Temple–Kato bounds from the top down for a quartic single well

(a) A particle on the line has H = −d²/dx² + V with V = 2x⁴ + x³/10 (ħ²/2m = 1). E₀ < E₁ < … are its levels. Starting from a crude lower bound on E₂, enclose E₁ and then E₀.
(b) As in (a), with V = 2x⁴ + x³/2.

Bounds are rounded outwards (lower ones down, upper ones up). Gaps and percentages come from the rounded numbers as printed.

(a) The harmonic potential V₀ = 4x² has levels eₙ = 2(2n + 1). Since
  V − V₀ + 11/5 = 2x⁴ + x³/10 − 4x² + 11/5 = (x − 1)²[2(x + 41/40)² + 19/800] + (3/40)(x + 1)² ≥ 0
min–max gives E₂ ≥ 10 − 11/5 = 39/5.

Write η for a state's mean energy and σ² for its variance. For χ = xφ with φ = e^(−x²), (H − 5)χ = (2x⁵ + x⁴/10 − 4x³ + x)φ. Averaging over the normalized φ², x is Gaussian with mean 0 and variance 1/4, so ⟨x²⟩ = 1/4, ⟨x⁴⟩ = 3/16, ⟨x⁵⟩ = 0, ⟨x⁶⟩ = 15/64, ⟨x⁷⟩ = 0, ⟨x⁸⟩ = 105/256, ⟨x⁹⟩ = 0 and ⟨x¹⁰⟩ = 945/1024. Then
  ‖χ‖² = ⟨x²⟩ = 1/4
  (χ, (H − 5)χ) = ⟨2x⁶ + x⁵/10 − 4x⁴ + x²⟩ = 15/32 − 3/4 + 1/4 = −1/32
  ‖(H − 5)χ‖² = ⟨4x¹⁰ + 2x⁹/5 − 1599x⁸/100 − 4x⁷/5 + 20x⁶ + x⁵/5 − 8x⁴ + x²⟩ = 945/256 − 33579/5120 + 75/16 − 3/2 + 1/4 = 2921/5120
so η₁ = 5 + (−1/32)/(1/4) = 39/8 and σ₁² = (2921/5120)/(1/4) − (1/8)² = 2901/1280. As (H − E₁)(H − 39/5) ≥ 0, E₁ ≥ 39/8 − (2901/1280)/(39/5 − 39/8) = 5117/1248 > 4.100.

Now E₁ ≥ 4 serves in Temple's inequality for the lowest level. For ψ = φ = e^(−x²), (H − 1)ψ = (2x⁴ + x³/10 − 4x² + 1)φ. With ⟨x³⟩ = 0 as well,
  (ψ, (H − 1)ψ) = ⟨2x⁴ + x³/10 − 4x² + 1⟩ = 3/8 − 1 + 1 = 3/8
  ‖(H − 1)ψ‖² = ⟨4x⁸ + 2x⁷/5 − 1599x⁶/100 − 4x⁵/5 + 20x⁴ + x³/5 − 8x² + 1⟩ = 105/64 − 4797/1280 + 15/4 − 2 + 1 = 823/1280
so η = 1 + 3/8 = 11/8 and σ² = 823/1280 − (3/8)² = 643/1280. Thus E₀ ≥ 11/8 − (643/1280)/(4 − 11/8) = 3977/3360 > 1.183.

Since E₀ ≤ 11/8, also (H − 11/8)(H − E₁) ≥ 0, and χ gives Kato's E₁ ≤ 39/8 + (2901/1280)/(39/8 − 11/8) = 24741/4480 < 5.523.

So 1.183 ≤ E₀ ≤ 1.375, a gap of 14% of the zero-point energy. Numerically (uncertified) E₀ ≈ 1.3354. On the same scale the lower bound misses it by 11%, and the upper by 3.0%. The interval 4.100 ≤ E₁ ≤ 5.523, around the numerical 4.7859, is 41% of the numerical spacing.

(b) The harmonic potential V₀ = 4x² + 2x/5 has levels eₙ = 2(2n + 1) − 1/100. Since
  V − V₀ + 9/4 = 2x⁴ + x³/2 − 4x² − 2x/5 + 9/4 = 2(x² + x/8 − 21/20)² + (27/160)(x + 10/27)² + 59/2700 ≥ 0
min–max gives E₂ ≥ 999/100 − 9/4 = 387/50 > 23/3.

For χ = xφ with φ = e^(−5x²/4), (H − 5)χ = (2x⁵ + x⁴/2 − 25x³/4 + 5x/2)φ. Averaging over the normalized φ², x is Gaussian with mean 0 and variance 1/5, so ⟨x²⟩ = 1/5, ⟨x⁴⟩ = 3/25, ⟨x⁵⟩ = 0, ⟨x⁶⟩ = 3/25, ⟨x⁷⟩ = 0, ⟨x⁸⟩ = 21/125, ⟨x⁹⟩ = 0 and ⟨x¹⁰⟩ = 189/625. Then
  ‖χ‖² = ⟨x²⟩ = 1/5
  (χ, (H − 5)χ) = ⟨2x⁶ + x⁵/2 − 25x⁴/4 + 5x²/2⟩ = 6/25 − 3/4 + 1/2 = −1/100
  ‖(H − 5)χ‖² = ⟨4x¹⁰ + 2x⁹ − 99x⁸/4 − 25x⁷/4 + 785x⁶/16 + 5x⁵/2 − 125x⁴/4 + 25x²/4⟩ = 756/625 − 2079/500 + 471/80 − 15/4 + 5/4 = 4391/10000
so η₁ = 5 + (−1/100)/(1/5) = 99/20 and σ₁² = (4391/10000)/(1/5) − (1/20)² = 2193/1000. As (H − E₁)(H − 23/3) ≥ 0, E₁ ≥ 99/20 − (2193/1000)/(23/3 − 99/20) = 67527/16300 > 4.142.

Now E₁ ≥ 33/8 serves in Temple's inequality for the lowest level. For ψ = φ = e^(−x²), (H − 1)ψ = (2x⁴ + x³/2 − 4x² + 1)φ. Averaging over the normalized φ², x is Gaussian with mean 0 and variance 1/4, so ⟨x²⟩ = 1/4, ⟨x³⟩ = 0, ⟨x⁴⟩ = 3/16, ⟨x⁵⟩ = 0, ⟨x⁶⟩ = 15/64, ⟨x⁷⟩ = 0 and ⟨x⁸⟩ = 105/256. Then
  (ψ, (H − 1)ψ) = ⟨2x⁴ + x³/2 − 4x² + 1⟩ = 3/8 − 1 + 1 = 3/8
  ‖(H − 1)ψ‖² = ⟨4x⁸ + 2x⁷ − 63x⁶/4 − 4x⁵ + 20x⁴ + x³ − 8x² + 1⟩ = 105/64 − 945/256 + 15/4 − 2 + 1 = 179/256
so η = 1 + 3/8 = 11/8 and σ² = 179/256 − (3/8)² = 143/256. Thus E₀ ≥ 11/8 − (143/256)/(33/8 − 11/8) = 75/64 > 1.171.

Since E₀ ≤ 11/8, also (H − 11/8)(H − E₁) ≥ 0, and χ gives Kato's E₁ ≤ 99/20 + (2193/1000)/(99/20 − 11/8) = 79557/14300 < 5.564.

So 1.171 ≤ E₀ ≤ 1.375, a gap of 15% of the zero-point energy (1.32). Numerically (uncertified) E₀ ≈ 1.3224. On the same scale the lower bound misses it by 11%, and the upper by 4.0%. The interval 4.142 ≤ E₁ ≤ 5.564, around the numerical 4.7536, is 41% of the numerical spacing.